Extinction rate of a population with double branching and coalescence

Each site of an infinite chain is empty (0) or holds a particle (1). Strings of adjacent sites change as follows:
1 → 0 at rate 1
010 → 111 at rate 0.25
11 → 10 and 11 → 01 at rate 1 each
Bound the gap α above the empty state: the supremum of the rates at which the mean particle number decays exponentially from every finite start.

Bounds are rounded outwards (lower ones down, upper ones up). Percentages come from the printed bounds.

Let [w] count the occurrences of a pattern w, with * for any site, and let a prime denote the expected rate of change. Empty sites can be eliminated, as in [10] = [1] − [11]. Then
[1]′ = −0.5[1] − 3[11] + 0.5[111]
[11]′ = 0.5[1] − 5[11] + 0.5[1*1] − 2[111] − 0.25[1*11] − 0.25[11*1] + 0.5[1111]
[111]′ = 0.25[1] − 0.5[11] + 0.5[1*1] − 7.25[111] − 2[1111] − 0.5[11*11] + 0.5[11111]

Lower bounds. These equations need not close. It is enough to find a combination F, at least a multiple of the particle number, with F′ ≤ −γF in every finite configuration; then α ≥ γ.
- F = [1] has F′ = −0.5[1] − 3[11] + 0.5[111]. On the configurations 1, 11, 101, 111, 1001, 1011, 1101, 1111, −F′/F is 0.50, 2.00, 0.50, 2.33, 0.50, 1.50, 1.50, 2.50. In general −F′ − 0.5F = 2.5[11] + 0.5[011] ≥ 0, so α ≥ 0.5.
- F = 5[1] − 2[11] = 3[1] + 2[01] has F′ = −3.5[1] − 5[11] − [1*1] + 6.5[111] + 0.5[1*11] + 0.5[11*1] − [1111]. On the configurations 1, 11, 101, 111, 1001, 1011, 1101, 1111, −F′/F is 0.70, 1.50, 0.80, 1.36, 0.70, 1.23, 1.23, 1.29. In general −F′ − 0.7F = 0.9[11] + 5[011] + 0.5[101] + 0.5[0011] + 0.5[0101] ≥ 0, so α ≥ 0.7.
- F = 15[1] − 11[11] + 4[111] = 8[1] + 3[01] + 4[010] has F′ = −12[1] + 8[11] − 3.5[1*1] + 0.5[111] + 2.75[1*11] + 2.75[11*1] − 13.5[1111] − 2[11*11] + 2[11111]. On the configurations 1, 11, 101, 111, 1001, 1011, 1101, 1111, −F′/F is 0.80, 0.84, 0.92, 0.85, 0.80, 0.85, 0.85, 1.09. In general −F′ − 0.8F = 0.7[11] + 0.75[0101] + 0.1[0110] + 0.75[1010] + 7.9[1111] + 2[01010] ≥ 0, so α ≥ 0.8.

Upper bounds. Ending the process once its particles span more than 3 sites only speeds the decay. The shapes 1, 11, 101, 111 then have the generator G = [[−1.25,0,0,0.25], [4,−4,0,0], [2,0,−2.5,0], [0,4,3,−7]]. The vector f = (14, 18, 17, 20) has −Gf = (12.5, 16, 14.5, 17) ≤ 0.893f, so α ≤ 0.893. Widths 2, 4, 6, 9, 12 with f optimized give 1.25, 0.834, 0.82402, 0.823500, 0.823495 (the last in 4 s).

An F with F′ ≥ −γF likewise gives α ≤ γ. Linear programs over the patterns up to each length, verified in integers, give:
length | α ≥ | α ≤ | seconds
1 | 0.500 | 3.00 | 0.2
2 | 0.716 | 1.12 | 0.2
3 | 0.805 | 0.891 | 0.2
4 | 0.8211 | 0.837 | 0.2
5 | 0.823400 | 0.8261 | 0.3
6 | 0.823480 | 0.82402 | 0.7
8 | 0.823490 | 0.823520 | 19

So 0.823490 ≤ α ≤ 0.823495, a width of under 0.001% of the upper bound. Counts of single sites reach 61% of the upper bound.